Four-photon Rabi model with a Kerr term: bounds on ⟨σz⟩

A doublet (σz = ±1, σ₊ = σ₋† = |↑⟩⟨↓|) couples to an untruncated oscillator a. In units of a's quantum,
H = a†a + 0.5σz + 0.25a†²a² + 0.05(a⁴ + a†⁴)(σ₊ + σ₋).
Enclose ⟨σz⟩ in the lowest of the states that H connects to |0,↓⟩ (no quanta).

Bounds are rounded outwards (lower ones down, upper ones up), and pivots are rounded down. Widths come from the printed numbers.

a⁴σ₊ annihilates |0,↓⟩, and a†⁴σ₊ and a†⁴σ₋ alternately generate |0,↓⟩, |4,↑⟩, |8,↓⟩, |12,↑⟩, |16,↓⟩, …. In this chain d(n) = ⟨n|H|n⟩ and β(n) = ⟨n−1|H|n⟩², counting sites from 0.
|8j,↓⟩: d(2j) = 8j − 0.5 + 0.25(8j)(8j−1) = 16j² + 6j − 0.5, β(2j) = 0.0025(8j)(8j−1)(8j−2)(8j−3).
|8j+4,↑⟩: d(2j+1) = (8j+4) + 0.5 + 0.25(8j+4)(8j+3) = 16j² + 22j + 7.5, β(2j+1) = 0.0025(8j+4)(8j+3)(8j+2)(8j+1).
Thus d = −0.5, 7.5, 21.5, 45.5, 75.5, 115.5, 161.5, 217.5, … and β = 0, 0.06, 4.2, 29.7, 109.2, 290.7, 637.56, 1228.5, ….

The lowest state is a trial state for H + εσz, whose lowest level therefore obeys E(ε) ≤ E(0) + ε⟨σz⟩. So E(0) is needed from above, and E(±ε) from below. The state ψ = (200, −6, 1) has Σψ² = 40037 and Σdψ² = −20000 + 270 + 21.5 = −19708.5, and the links subtract 2(1200√0.06 + 6√4.2) ≥ 612.4, so ⟨H⟩ ≤ (−19708.5 − 612.4)/40037 ≤ −0.5075. Its own value of σz, (−40000 + 36 − 1)/40037 ≈ −0.998, is no bound.

For ε = 0.05, d(2j) = 16j² + 6j − 0.55 and d(2j+1) = 16j² + 22j + 7.55. For any weight q > 0, a link can lower the energy by at most qψ(n)² + (β/q)ψ(n−1)², by a completed square. So H ≥ diag R, with R(n) = d(n) − q(n) − β(n+1)/q(n+1) and q(0) = 0. The weights q(2j) = 0.2(8j)(8j−1) and q(2j+1) = 0.2(8j+4)(8j+3) give
R(2j) = 16j² + 6j − 0.55 − 0.2(8j)(8j−1) − 0.0125(8j+2)(8j+1) = 2.4j² + 7.3j − 0.575,
R(2j+1) = 16j² + 22j + 7.55 − 0.2(8j+4)(8j+3) − 0.0125(8j+6)(8j+5) = 2.4j² + 9.7j + 4.775.
Beyond site 3, R(n) ≥ R(4) = 23.625 ≥ x = −0.5577, so there the pivots of H − x, eliminated inwards by p(n) = d(n) − x − β(n+1)/p(n+1), are at least q(n). From q(4) = 48, rounding down:
p(3): 46.1077 − 109.2/48 → 43.8327
p(2): 22.0077 − 29.7/43.8327 → 21.3301
p(1): 8.1077 − 4.2/21.3301 → 7.9107
p(0): 0.0077 − 0.06/7.9107 → 0.0001
All are positive, so E(0.05) ≥ −0.5577.

For ε = −0.05, d(2j) = 16j² + 6j − 0.45 and d(2j+1) = 16j² + 22j + 7.45. The same q gives R(2j) = 2.4j² + 7.3j − 0.475 and R(2j+1) = 2.4j² + 9.7j + 4.675. Beyond site 3, R(n) ≥ R(4) = 23.725 ≥ x = −0.4579, and from q(4) = 48:
p(3): 45.9079 − 109.2/48 → 43.6329
p(2): 22.0079 − 29.7/43.6329 → 21.3272
p(1): 7.9079 − 4.2/21.3272 → 7.7109
p(0): 0.0079 − 0.06/7.7109 → 0.0001
So E(−0.05) ≥ −0.4579.

Hence ⟨σz⟩ ≥ (−0.5577 + 0.5075)/0.05 = −1.004 (which is trivial) and ⟨σz⟩ ≤ (−0.5075 + 0.4579)/0.05 = −0.992. With more digits in the energies:
last site kept | ε | lower | upper | width/range of σz
1 | ±0.1 | −1.0017 | −0.9942 | 0.0038
1 | ±0.01 | −1.035 | −0.961 | 0.037
1 | ±0.001 | −1.37 | −0.63 | 0.37
3 | ±0.1 | −0.99809 | −0.99798 | 5.5e-5
3 | ±0.01 | −0.998071 | −0.997999 | 3.6e-5
3 | ±0.001 | −0.99834 | −0.99773 | 3.1e-4
5 | ±0.1 | −0.99809 | −0.99798 | 5.5e-5
5 | ±0.01 | −0.998040 | −0.998029 | 5.5e-6
5 | ±0.001 | −0.9980357 | −0.9980338 | 9.5e-7

The curvature −E″(0) ≈ 0.0010 adds about 0.0010|ε| to the width at small ε, while errors in the energies are divided by |ε|. From the row with last site 5 and ε = ±0.001, −0.9980357 ≤ ⟨σz⟩ ≤ −0.9980338.